A sum of squares for free fermions on a graph of five sites and five bonds

The c are fermion operators, and n = c†c. There are N particles. Enclose the lowest eigenvalue E₀ of
  (a) H = −2n₁ − 4n₄ − 4n₅ − (3c†₁c₂ + 3c†₁c₃ + 3c†₂c₄ + 3c†₃c₄ + 3c†₄c₅ + h.c.); N = 3
  (b) H = 2n₁ − n₄ − (3c†₁c₂ + 3c†₁c₃ + 3c†₂c₄ + c†₃c₄ + 3c†₄c₅ + h.c.); N = 3

Bounds are rounded outwards (lower ones down, upper ones up). Unless stated otherwise, percentages come from the rounded numbers as printed.

(a) The aim is to write the energy as a constant plus squares A†A, whose means cannot be negative. H is unchanged by complex conjugation and the site permutation (2 3). Average the ground state over the group that these generate, and write ≃ between operators that then have equal means. Then H ≃ −2n₁ − 4n₄ − 4n₅ − 12c†₁c₂ − 12c†₂c₄ − 6c†₄c₅. Take
  A₁ = 3c₁ − 5c₂ − 2c₃ + 3c₄ − c₅
    A₁†A₁ = 9n₁ + 25n₂ + 4n₃ + 9n₄ + n₅ − (15c†₁c₂ + 6c†₁c₃ − 9c†₁c₄ + 3c†₁c₅ − 10c†₂c₃ + 15c†₂c₄ − 5c†₂c₅ + 6c†₃c₄ − 2c†₃c₅ + 3c†₄c₅ + h.c.) ≃ 9n₁ + 29n₂ + 9n₄ + n₅ − 42c†₁c₂ + 18c†₁c₄ − 6c†₁c₅ + 20c†₂c₃ − 42c†₂c₄ + 14c†₂c₅ − 6c†₄c₅
  A₂ = 6c†₁ + 4c†₂ + 4c†₃ + 3c†₄ − c†₅
    A₂†A₂ = 78 − 36n₁ − 16n₂ − 16n₃ − 9n₄ − n₅ − (24c†₁c₂ + 24c†₁c₃ + 18c†₁c₄ − 6c†₁c₅ + 16c†₂c₃ + 12c†₂c₄ − 4c†₂c₅ + 12c†₃c₄ − 4c†₃c₅ − 3c†₄c₅ + h.c.) ≃ 78 − 36n₁ − 32n₂ − 9n₄ − n₅ − 96c†₁c₂ − 36c†₁c₄ + 12c†₁c₅ − 32c†₂c₃ − 48c†₂c₄ + 16c†₂c₅ + 6c†₄c₅
  A₃ = 2c†₂ + 2c†₃ + 8c†₄ + 7c†₅
    A₃†A₃ = 121 − 4n₂ − 4n₃ − 64n₄ − 49n₅ − (4c†₂c₃ + 16c†₂c₄ + 14c†₂c₅ + 16c†₃c₄ + 14c†₃c₅ + 56c†₄c₅ + h.c.) ≃ 121 − 8n₂ − 64n₄ − 49n₅ − 8c†₂c₃ − 64c†₂c₄ − 56c†₂c₅ − 112c†₄c₅
  (Σn − 3) ≃ −3 + n₁ + 2n₂ + n₄ + n₅, whose mean is 0
Let W = 8A₁†A₁ + 4A₂†A₂ + 3A₃†A₃ − 48(Σn − 3), and compare it with the energy term by term:
operator | coefficient in W | in 60H
c†₁c₂ | 8·(−42) + 4·(−96) = −720 | −720
c†₂c₄ | 8·(−42) + 4·(−48) + 3·(−64) = −720 | −720
c†₄c₅ | 8·(−6) + 4·6 + 3·(−112) = −360 | −360
n₁ | 8·9 + 4·(−36) − 48 = −120 | −120
n₄ | 8·9 + 4·(−9) + 3·(−64) − 48 = −204 | −240
n₅ | 8 + 4·(−1) + 3·(−49) − 48 = −191 | −240
c†₁c₄ | 8·18 + 4·(−36) = 0 | 0
c†₁c₅ | 8·(−6) + 4·12 = 0 | 0
n₂ | 8·29 + 4·(−32) + 3·(−8) − 48·2 = −16 | 0
c†₂c₃ | 8·20 + 4·(−32) + 3·(−8) = 8 | 0
c†₂c₅ | 8·14 + 4·16 + 3·(−56) = 8 | 0
1 | 4·78 + 3·121 − 48·(−3) = 819 | 0
So 60H ≃ W − 819 + 16n₂ − 36n₄ − 49n₅ − 8c†₂c₃ − 8c†₂c₅. As ⟨W⟩ ≥ 0 and products of n's have means in [0, 1] and the other terms in [−½, ½], E₀ ≥ (−819 − 36 − 49 − 4 − 4)/60 = −76/5 = −15.2.

For an upper bound, take the state (unnormalized; a ket lists its sites' occupations, and its own creation operators stand in the order of those sites):
  |11010⟩ + 3|11001⟩ + |10110⟩ + 3|10101⟩ + 7|10011⟩ + 3|01011⟩ + 3|00111⟩ on sites 1, 2, 3, 4 and 5, with ⟨c†₁c₂⟩ = ⟨c†₁c₃⟩ = ⟨c†₂c₄⟩ = ⟨c†₃c₄⟩ = 7/29, ⟨c†₄c₅⟩ = 2/29, ⟨n₁⟩ = ⟨n₄⟩ = 23/29, ⟨n₅⟩ = 85/87
This gives −24·(7/29) − 6·(2/29) = −180/29 from the hopping and −6·(23/29) − 4·(85/87) = −26/3 from the site terms. So ⟨H⟩ = −1294/87 ≤ −14.8735.

Hence −15.2 ≤ E₀ ≤ −14.8735, a gap of 5.3% of the energy that the trial state gains by hopping (6.207). Numerically (uncertified) E₀ ≈ −14.8944, so the lower bound has 94% of the slack. Of the unrounded lower bound's slack in the ground state, in shares rounded to add up, the squares in turn hold 5%, under 1%, under 1%, and the leftover terms 94%.

(b) H is unchanged by complex conjugation. Average the ground state over the group that this generates, and write ≃ between operators that then have equal means. Then H ≃ 2n₁ − n₄ − 6c†₁c₂ − 6c†₁c₃ − 6c†₂c₄ − 2c†₃c₄ − 6c†₄c₅. Take
  A₁ = 2c₁ − 3c₂ − c₃ + 4c₄ − 3c₅
    A₁†A₁ = 4n₁ + 9n₂ + n₃ + 16n₄ + 9n₅ − (6c†₁c₂ + 2c†₁c₃ − 8c†₁c₄ + 6c†₁c₅ − 3c†₂c₃ + 12c†₂c₄ − 9c†₂c₅ + 4c†₃c₄ − 3c†₃c₅ + 12c†₄c₅ + h.c.) ≃ 4n₁ + 9n₂ + n₃ + 16n₄ + 9n₅ − 12c†₁c₂ − 4c†₁c₃ + 16c†₁c₄ − 12c†₁c₅ + 6c†₂c₃ − 24c†₂c₄ + 18c†₂c₅ − 8c†₃c₄ + 6c†₃c₅ − 24c†₄c₅
  A₂ = 9c₁ − 4c₂ − 5c₃ + 2c₅
    A₂†A₂ = 81n₁ + 16n₂ + 25n₃ + 4n₅ − (36c†₁c₂ + 45c†₁c₃ − 18c†₁c₅ − 20c†₂c₃ + 8c†₂c₅ + 10c†₃c₅ + h.c.) ≃ 81n₁ + 16n₂ + 25n₃ + 4n₅ − 72c†₁c₂ − 90c†₁c₃ + 36c†₁c₅ + 40c†₂c₃ − 16c†₂c₅ − 20c†₃c₅
  A₃ = 6c†₁ + 8c†₂ + 5c†₃ + 9c†₄ + 4c†₅
    A₃†A₃ = 222 − 36n₁ − 64n₂ − 25n₃ − 81n₄ − 16n₅ − (48c†₁c₂ + 30c†₁c₃ + 54c†₁c₄ + 24c†₁c₅ + 40c†₂c₃ + 72c†₂c₄ + 32c†₂c₅ + 45c†₃c₄ + 20c†₃c₅ + 36c†₄c₅ + h.c.) ≃ 222 − 36n₁ − 64n₂ − 25n₃ − 81n₄ − 16n₅ − 96c†₁c₂ − 60c†₁c₃ − 108c†₁c₄ − 48c†₁c₅ − 80c†₂c₃ − 144c†₂c₄ − 64c†₂c₅ − 90c†₃c₄ − 40c†₃c₅ − 72c†₄c₅
  A₄ = 2c†₁ + 2c†₃ − 3c†₄ − 3c†₅
    A₄†A₄ = 26 − 4n₁ − 4n₃ − 9n₄ − 9n₅ − (4c†₁c₃ − 6c†₁c₄ − 6c†₁c₅ − 6c†₃c₄ − 6c†₃c₅ + 9c†₄c₅ + h.c.) ≃ 26 − 4n₁ − 4n₃ − 9n₄ − 9n₅ − 8c†₁c₃ + 12c†₁c₄ + 12c†₁c₅ + 12c†₃c₄ + 12c†₃c₅ − 18c†₄c₅
  (Σn − 3) = −3 + n₁ + n₂ + n₃ + n₄ + n₅, whose mean is 0
Let W = 12A₁†A₁ + 4A₂†A₂ + 3A₃†A₃ + 11A₄†A₄ + 20(Σn − 3):
operator | in W | in 120H
c†₁c₂ | 12·(−12) + 4·(−72) + 3·(−96) = −720 | −720
c†₁c₃ | 12·(−4) + 4·(−90) + 3·(−60) + 11·(−8) = −676 | −720
c†₂c₄ | 12·(−24) + 3·(−144) = −720 | −720
c†₃c₄ | 12·(−8) + 3·(−90) + 11·12 = −234 | −240
c†₄c₅ | 12·(−24) + 3·(−72) + 11·(−18) = −702 | −720
n₁ | 12·4 + 4·81 + 3·(−36) + 11·(−4) + 20 = 240 | 240
n₄ | 12·16 + 3·(−81) + 11·(−9) + 20 = −130 | −120
c†₁c₄ | 12·16 + 3·(−108) + 11·12 = 0 | 0
c†₁c₅ | 12·(−12) + 4·36 + 3·(−48) + 11·12 = −12 | 0
n₂ | 12·9 + 4·16 + 3·(−64) + 20 = 0 | 0
c†₂c₃ | 12·6 + 4·40 + 3·(−80) = −8 | 0
c†₂c₅ | 12·18 + 4·(−16) + 3·(−64) = −40 | 0
n₃ | 12 + 4·25 + 3·(−25) + 11·(−4) + 20 = 13 | 0
c†₃c₅ | 12·6 + 4·(−20) + 3·(−40) + 11·12 = 4 | 0
n₅ | 12·9 + 4·4 + 3·(−16) + 11·(−9) + 20 = −3 | 0
1 | 3·222 + 11·26 + 20·(−3) = 892 | 0
So 120H ≃ W − 892 − 13n₃ + 10n₄ + 3n₅ − 44c†₁c₃ + 12c†₁c₅ + 8c†₂c₃ + 40c†₂c₅ − 6c†₃c₄ − 4c†₃c₅ − 18c†₄c₅. Thus E₀ ≥ (−892 − 13 − 22 − 6 − 4 − 20 − 3 − 2 − 9)/120 = −971/120 ≥ −8.0917.

For an upper bound, take the state:
  |11100⟩ + 3|11010⟩ + 3|11001⟩ − 3|10110⟩ − 2|10101⟩ + 2|10011⟩ − 5|01110⟩ − 5|01101⟩ + 3|00111⟩ on sites 1, 2, 3, 4 and 5, with ⟨c†₁c₂⟩ = 5/19, ⟨c†₁c₃⟩ = ⟨n₁⟩ = 36/95, ⟨c†₂c₄⟩ = 24/95, ⟨c†₃c₄⟩ = −1/95, ⟨c†₄c₅⟩ = 8/19, ⟨n₄⟩ = 56/95
This gives −6·(5/19) − 6·(36/95) − 6·(24/95) − 2·(−1/95) − 6·(8/19) = −748/95 from the hopping and 2·(36/95) − 56/95 = 16/95 from the site terms. So ⟨H⟩ = −732/95 ≤ −7.7052.

Hence −8.0917 ≤ E₀ ≤ −7.7052, a gap of 4.9% of the energy that the trial state gains by hopping (7.874). Numerically E₀ ≈ −7.7279, so the lower bound has 94% of the slack. The squares hold 3%, 1%, 1%, under 1%, and the leftover terms 95%.